Consistent marginals for the spin-(3/2, ½) XXZ bond-alternating chain with a staggered field along z

Each cell n ∈ ℤ has spins aₙ and bₙ of lengths 3/2 and ½ (ħ = 1), and

H = Σₙ [−(aˣₙbˣₙ + aʸₙbʸₙ) − 3 aᶻₙbᶻₙ + 0.75 (bˣₙaˣₙ₊₁ + bʸₙaʸₙ₊₁) + 2.25 bᶻₙaᶻₙ₊₁ + 0.1 aᶻₙ − 0.1 bᶻₙ].

Bound the ground-state energy per cell, e, by requiring a cluster's density matrix to look translation invariant.

Gaps and percentages come from the printed, rounded numbers.

On the consecutive sites a₁, b₁, a₂, sharing each term equally among its copies gives

K = −(aˣ₁bˣ₁ + aʸ₁bʸ₁) − 3 aᶻ₁bᶻ₁ + (3/4) (bˣ₁aˣ₂ + bʸ₁aʸ₂) + (9/4) bᶻ₁aᶻ₂ + (1/20) (aᶻ₁ + aᶻ₂) − (1/10) bᶻ₁,

whose translates add up to H. The lowest sectors of K begin at −2.947 for total Sᶻ = −3/2 (5 states), −3.954 for −½ (7) and −4.0508 for ½ (7). So e ≥ −4.0508 (bounds are verified and rounded outwards). Averaged over translations, the true state has the same reduced density matrix (marginal) on a₁ and a₂, and minimizing ⟨K⟩ under that condition raises the bound to −3.9912. To see what matters, each row below requires one more operator to have the same mean on all its copies in the cluster. Each was picked for its gain and simplicity, from up to 13 tried at that step.

operator | copies' means in the previous optimal density matrix | e ≥ | part of the full gain so far
aᶻₙ | 1.50, −1.49 | −4.0023 | 81%
(aᶻₙ)² | 2.248, 2.228 | −3.9916 | 99%

The multipliers of these conditions add terms that cancel between translates. Rounded, they give the certificate

K′ = −(aˣ₁bˣ₁ + aʸ₁bʸ₁) − 3 aᶻ₁bᶻ₁ + 0.75 (bˣ₁aˣ₂ + bʸ₁aʸ₂) + 2.25 bᶻ₁aᶻ₂ + 0.065 aᶻ₁ + 0.035 aᶻ₂ − 0.1 bᶻ₁ + 0.655 (aᶻ₁)² − 0.655 (aᶻ₂)².

On |3/2, ½, −3/2⟩, |3/2, −½, −½⟩, |½, ½, −½⟩, |½, −½, ½⟩, |−½, ½, ½⟩, |−½, −½, 3/2⟩, |−3/2, ½, 3/2⟩ the matrix is [[−3.9425, 0.375√3, 0, 0, 0, 0, 0], [0.375√3, 4.2525, −0.5√3, 0, 0, 0, 0], [0, −0.5√3, −1.3475, 0.75, 0, 0, 0], [0, 0, 0.75, 0.2875, −1, 0, 0], [0, 0, 0, −1, 1.2475, 0.375√3, 0], [0, 0, 0, 0, 0.375√3, −3.6775, −0.5√3], [0, 0, 0, 0, 0, −0.5√3, 3.8425]]. The lowest sectors of K′ begin at −2.805 for total Sᶻ = −3/2, −3.994 for −½ and −3.9956 for ½. So e ≥ −3.9956. The last row's −3.9916 uses the multipliers before rounding, and the full −3.9912 uses all the conditions, in separate certificates.

On a₁…a₃, equal shares give −4.04547, and equal marginals on a₁b₁a₂ and a₂b₂a₃ give −3.989790.

operator | copies' means in the previous optimal density matrix | e ≥ | part of the full gain so far
aᶻₙ | −1.50, 1.49, −1.49 | −3.99572 | 89%
(aᶻₙ)² | 2.249, 2.235, 2.230 | −3.99033 | 99%

Rounded, the multipliers of these conditions give

K″ = −0.5 (aˣ₁bˣ₁ + aʸ₁bʸ₁) − 0.5 (aˣ₂bˣ₂ + aʸ₂bʸ₂) − 1.5 aᶻ₁bᶻ₁ − 1.5 aᶻ₂bᶻ₂ + 0.375 (bˣ₁aˣ₂ + bʸ₁aʸ₂) + 0.375 (bˣ₂aˣ₃ + bʸ₂aʸ₃) + 1.125 bᶻ₁aᶻ₂ + 1.125 bᶻ₂aᶻ₃ + 0.05 aᶻ₂ + 0.05 aᶻ₃ − 0.05 bᶻ₁ − 0.05 bᶻ₂ + 0.34 (aᶻ₁)² − 0.05 (aᶻ₂)² − 0.29 (aᶻ₃)².

The lowest sectors of K″ begin at −3.99036 for total Sᶻ = −3/2, −3.983 for −½, −3.980 for ½ and −3.99042 for 3/2. So e ≥ −3.99042. The last row's −3.99033 uses the multipliers before rounding, and the full −3.989790 uses all the conditions, in separate certificates.

Matrix-product states of bond dimension χ give e ≤ −3.98936 (χ = 2) and −3.989728 (χ = 4 to 32). The best product state found has −3.937500, so the correlation energy is about 0.052228. The table's three lower bounds impose no condition, equal means for the terms of H, and equal marginals. The gap from the third to −3.989728 is given relative to the correlation energy.

best cluster tried of each length | states | no condition | terms of H | marginals | gap | time
a₁b₁a₂ | 32 | −4.0508 | −4.0023 | −3.9912 | 2.8% | 0.06 s
a₁…b₂ | 64 | −4.020 | −4.002 | −3.9912 | 2.8% | 0.1 s
a₁…a₃ | 256 | −4.04547 | −3.98996 | −3.989790 | 0.12% | 0.2 s
a₁…b₃ | 512 | −4.040 | −3.98994 | −3.989731 | 0.0057% | 0.6 s

Hence −3.989731 ≤ e ≤ −3.989728. The lower bound comes from the marginals on a₁…b₃, by a separate certificate that is not printed. On a₁…b₃, operators outside H close 99% of the gap left at −3.98994.

uncertified mean | optimum on 3 spins | on 6 | trial state
aˣₙbˣₙ + aʸₙbʸₙ | 0.006 | 0.003 | 0.003
aᶻₙbᶻₙ | 0.736 | 0.737 | 0.737
bˣₙaˣₙ₊₁ + bʸₙaʸₙ₊₁ | −0.143 | −0.139 | −0.139
bᶻₙaᶻₙ₊₁ | −0.743 | −0.743 | −0.743
aᶻₙ | −0.0005 | −0.0003 | −0.0003
bᶻₙ | 0.0003 | 0.0003 | 0.0003
(aᶻₙ)² | 2.234 | 2.236 | 2.236

The optimum has entropy 1.00 bits on a₁b₁a₂ but 1.07 on a₁, a drop that no translation-invariant state can have. On a₁…b₃ the drop is 0.013 bits.